A one-dimensional cluster A₃B₂ with contact forces

The real line holds three bosons A of mass 3 and two bosons B of mass 5. H = Σpᵢ²/2mᵢ + Σgᵢⱼδ(xᵢ − xⱼ) over ten pairs (ħ = 1), where g(AA) = 1, g(AB) = −1 and g(BB) = 0. Is A₃B₂ stable, and where is the bottom E of its spectrum?

Decimal bounds, including those on the margin of stability, are rounded outwards (lower ones down, upper ones up). Percentages come from the printed bounds.

A pair of reduced mass μ has the cusp exp(−κ|x|), with κ = −μg: κ(AA) = −1 × 3/2 = −3/2, κ(AB) = 1 × 15/8 = 15/8 and κ(BB) = 0 × 5/2 = 0. So AB is bound at −½ × 15/8 × 1 = −15/16.

Hall–Post: the internal kinetic energy is the sum of the pairs' relative ones with weights (mᵢ + mⱼ)/19, and each weight divides that pair's energy. Dropping the AA repulsion leaves E ≥ −6 × (15/16)/(8/19) = −855/64 ≥ −13.3594.

Barta: E is at least the least Hψ/ψ of any positive ψ. The product ψ of the ten cusps cancels every δ, and decays in each gap at the rate a = Σκ of the pairs spanning it. With vᵢ = −∂ᵢ ln ψ/mᵢ, the six orderings up to reflection have
ordering | a | v | Hψ/ψ = −Σ½mv² | probability
AAABB | 3/4, 9/2, 45/4, 45/8 | −1/4, −5/4, −9/4, 9/8, 9/8 | −3/32 − 75/32 − 243/32 − 405/128 − 405/128 = −1047/64 | 0.0137
AABAB | 3/4, 9/2, 21/8, 45/8 | −1/4, −5/4, 3/8, −1, 9/8 | −3/32 − 75/32 − 45/128 − 3/2 − 405/128 = −477/64 | 0.0589
AABBA | 3/4, 9/2, 21/8, 3/4 | −1/4, −5/4, 3/8, 3/8, 1/4 | −3/32 − 75/32 − 45/128 − 45/128 − 3/32 = −207/64 | 0.4414
ABAAB | 3/4, 21/8, 21/8, 45/8 | −1/4, −3/8, 0, −1, 9/8 | −3/32 − 45/128 − 3/2 − 405/128 = −327/64 | 0.1009
ABABA | 3/4, 21/8, 21/8, 3/4 | −1/4, −3/8, 0, 3/8, 1/4 | −3/32 − 45/128 − 45/128 − 3/32 = −57/64 | 0.3784
BAAAB | 45/8, 21/8, 21/8, 45/8 | −9/8, 1, 0, −1, 9/8 | −405/128 − 3/2 − 3/2 − 405/128 = −597/64 | 0.0067
The least value, in AAABB, proves E ≥ −1047/64 ≥ −16.3594. The probabilities go as 1/Πa, halved for ABABA and BAAAB with no separate mirror image, and averaging with their unrounded values gives E ≤ −21453/7136 ≤ −3.0063.

The v need not be a gradient. Squaring ∂ᵢ + mᵢvᵢ proves E ≥ −max Σ½mv² whenever the separation speeds of two neighbours, before and after their exchange, add up to at least −2g: −2 for AA, 2 for AB and 0 for BB. The optimum rounds to this, with v reversed and negated in mirror images.
ordering | v | Σ½mv²
AAABB | −0.01, −0.41, −1.41, 0.54, 0.54 | 4.69245
AABAB | −0.19, −1.19, −0.13, −0.08, 0.99 | 4.6804
AABBA | −0.32, −1.32, 0.16, 0.16, 1.09 | 4.67735
ABAAB | −0.86, −0.44, 0.5, −0.5, 0.96 | 4.6474
ABABA | −1.06, −0.52, 0, 0.52, 1.06 | 4.7228
BAAAB | −0.59, 0.99, 0, −0.99, 0.59 | 4.6808
In AABBA, for instance, AA has 2 × (−1) = −2, AB has 1.48 + 0.52 = 2 with ABABA, BB has 2 × 0 = 0 and BA has 0.93 + 1.07 = 2 with AABAB. Hence E ≥ −4.7228.

For an upper bound, let the rate in a gap depend freely on the two groups that it separates: a = 1.9 for A–A₂B₂, 5 for B–A₃B, 5.1 for A₂–AB₂, 3.9 for AB–A₂B and 9.2 for B₂–A₃.
ordering | probability | v | Σ½mv² | contacts Σga
AAABB | 0.0578 | −19/30, −16/15, −41/30, 0.84, 1 | 9.374 | 1.9 + 5.1 − 9.2 = −2.2
AABAB | 0.1364 | −19/30, −16/15, 0.24, −11/30, 1 | 5.154 | 1.9 − 5.1 − 3.9 − 5 = −12.1
AABBA | 0.3589 | −19/30, −16/15, 0.24, 0.4, 19/30 | 3.454 | 1.9 − 5.1 − 1.9 = −5.1
ABAAB | 0.1783 | −19/30, −0.4, 0, −11/30, 1 | 3.703 | −1.9 − 3.9 + 3.9 − 5 = −6.9
ABABA | 0.2347 | −19/30, −0.4, 0, 0.4, 19/30 | 2.003 | −1.9 − 3.9 − 3.9 − 1.9 = −11.6
BAAAB | 0.0339 | −1, 11/30, 0, −11/30, 1 | 5.403 | −5 + 3.9 + 3.9 − 5 = −2.2
The unrounded entries give E ≤ −3.8368, and sums of 3, 8 and 24 such functions, with identical particles told apart and then symmetrized, give −3.9789, −4.0475 and −4.0774 (9.6 s).

Against E ≤ −4.0774, relative gaps are 228% for Hall–Post, 301% for Barta and 15% for the unrounded v, whose bound is −4.6813 (20 ms). Dropping the AA repulsion lowers that to −7.613. Uncertified, the optimum's multipliers (and the trial state) give probability 0.288 (0.324) to AABBA, 0.123 (0.202) to ABABA and 0.190 (0.178) to AABAB, the trial state's three likeliest orderings, while ⟨δ⟩ is 0.37 (0.68) for AA, 1.75 (1.69) for AB and 1.63 (1.67) for BB.

The same bound on the fragments gives thresholds of at least −3.6529 for A + A₂B₂, at least −2.4804 for AB + A₂B, at least −2.1061 for A₂ + AB₂, at least −1.9141 for B + A₃B and 0 for B₂ + A₃. So A₃B₂ is stable, by at least 0.4245, or about 10% of |E|.